Thermal correlation of the spin-½ XXZ model on the CdSO₄ net with two types of bond at T = 6

The infinite CdSO₄ net has sites A and B in each cell (x,y,z). With a bare letter meaning cell 0, the bonds of type 1 are the translates of A–B and A–B(0,0,−1); those of type 2 are the translates of A–A(0,1,0) and B–B(1,0,0). Each site has Pauli matrices X, Y, Z, and H is the sum of XᵢXⱼ + YᵢYⱼ + 2 ZᵢZⱼ over bonds of type 1 and (1/4) XᵢXⱼ + (1/4) YᵢYⱼ + (1/2) ZᵢZⱼ over bonds of type 2. Bound ⟨Z₁Z₂⟩, where spin 1 is on A and spin 2 is on B, in any equilibrium state at temperature T = 6 that has all of H's symmetries.

Bounds are rounded outwards (lower ones down, upper ones up), unless marked "about". Gaps come from the printed numbers.

In equilibrium no local operator a can lower the free energy, which gives the energy–entropy balance ⟨a†[H,a]⟩/T ≥ ⟨a†a⟩ ln(⟨a†a⟩/⟨aa†⟩). The right side is convex, and so at least its tangent (1 + t)⟨a†a⟩ − c⟨aa†⟩ whenever c ≥ eᵗ.

Number the nearby sites 3 = B(0,0,−1), 4 = A(0,1,0), 5 = A(0,−1,0), 6 = A(0,0,1), 7 = B(1,0,0), 8 = B(−1,0,0). Then [H, X₁] = −2iZ₁Y₂ + 4iY₁Z₂ − 2iZ₁Y₃ + 4iY₁Z₃ − (1/2)iZ₁Y₄ − (1/2)iZ₁Y₅ + iY₁Z₄ + iY₁Z₅ and [H, Z₁] = −2iY₁X₂ + 2iX₁Y₂ − 2iY₁X₃ + 2iX₁Y₃ − (1/2)iY₁X₄ − (1/2)iY₁X₅ + (1/2)iX₁Y₄ + (1/2)iX₁Y₅, and so on. Symmetry, with complex conjugation, reduces the averages needed below to m₁ = ⟨Z₁Z₂⟩, m₂ = ⟨X₁X₂⟩, m₃ = ⟨X₁X₄⟩, m₄ = ⟨Z₁Z₄⟩, m₅ = ⟨Z₂Z₃⟩, m₆ = ⟨Z₂Z₄⟩, m₇ = ⟨X₂X₃⟩ and m₈ = ⟨X₂X₄⟩. Each inequality is scaled to whole numbers.

For a lower bound:
a = X₂ + iZ₁Y₂ has ⟨a†a⟩ = 2 − 2m₁, ⟨aa†⟩ = 2 + 2m₁ and ⟨a†[H,a]⟩ = 8 − 16m₁ − 16m₂ − 4m₃ − 4m₄ + 8m₅ + 4m₆, and with t = 2, c = 15/2 gives 31 + 55m₁ − 8m₂ − 2m₃ − 2m₄ + 4m₅ + 2m₆ ≥ 0.
a = X₂ − X₁ − iY₁Z₂ + iZ₁Y₂ has ⟨a†a⟩ = 4 − 4m₁ − 8m₂, ⟨aa†⟩ = 4 + 4m₁ and ⟨a†[H,a]⟩ = 24 − 40m₁ − 64m₂ − 8m₃ − 8m₄ + 16m₅ + 8m₆ + 16m₇ + 8m₈, and with t = 2, c = 15/2 gives 33 + 53m₁ + 20m₂ − 2m₃ − 2m₄ + 4m₅ + 2m₆ + 4m₇ + 2m₈ ≥ 0.
The positive operator (1 − X₂X₃)(1 − Y₂Y₃) gives 1 − m₅ − 2m₇ ≥ 0.
Added with weights 5, 2, 4, these make 225 + 381m₁ − 14m₃ − 14m₄ + 24m₅ + 14m₆ + 4m₈ ≥ 0. As no m exceeds 1 in size, m₁ ≥ −295/381, about −0.774.

For an upper bound:
a = X₁X₂ + Y₁Y₂ has ⟨a†a⟩ = 2 − 2m₁, ⟨aa†⟩ = 2 − 2m₁ and ⟨a†[H,a]⟩ = −16m₁ − 8m₂ − 4m₃ − 8m₄ + 16m₅ + 8m₆, and with t = 0, c = 1 gives −4m₁ − 2m₂ − m₃ − 2m₄ + 4m₅ + 2m₆ ≥ 0.
a = X₂ − X₁ + iY₁Z₂ − iZ₁Y₂ has ⟨a†a⟩ = 4 + 4m₁, ⟨aa†⟩ = 4 − 4m₁ − 8m₂ and ⟨a†[H,a]⟩ = −24 − 40m₁ − 16m₂ − 8m₃ − 8m₄ − 16m₅ − 8m₆, and with t = 0, c = 1 gives −3 − 11m₁ − 8m₂ − m₃ − m₄ − 2m₅ − m₆ ≥ 0.
a = X₂ + X₁ − iY₁Z₂ − iZ₁Y₂ has ⟨a†a⟩ = 4 + 4m₁, ⟨aa†⟩ = 4 − 4m₁ + 8m₂ and ⟨a†[H,a]⟩ = −8 − 24m₁ − 16m₂ − 8m₃ − 8m₄ − 16m₅ − 8m₆, and with t = 1/2, c = 5/3 gives −1 − 25m₁ + 16m₂ − 2m₃ − 2m₄ − 4m₅ − 2m₆ ≥ 0.
Added with weights 7, 6, 4, these make −22 − 194m₁ + 2m₂ − 21m₃ − 28m₄ ≥ 0. As no m exceeds 1 in size, m₁ ≤ 29/194, about 0.149.

Imposing this for every a on k connected sites, at 12 equally spaced t up to ±1.375, with stationarity and positive density matrices on k + 1 sites, is a semidefinite program. Gaps are relative to the size of a 14-site cluster's uncertified −0.33.
k | shapes of k sites | unknown averages | m₁ ≥ | m₁ ≤ | gap | time
1 | 1 | 4 | −1.000 | 0.505 | 456% | 0.07 s
2 | 2 | 10 | −0.711 | −0.062 | 197% | 0.2 s
3 | 3 | 107 | −0.581 | −0.162 | 127% | 3 s

At k = 3, the range is [−1.000, 1.000] without the balance inequalities, [−0.940, −0.133] with only the negative t, [−0.581, −0.146] with only the positive t, and [−0.663, −0.161] with four t up to ±1.125. Leaving out stationarity gives [−0.583, −0.161]. At other temperatures, with the t spaced to suit, it is [−0.097, −0.074] at T = 24, [−0.232, −0.125] at T = 12, [−0.926, −0.135] at T = 3 and [−0.940, −0.102] at T = 3/2.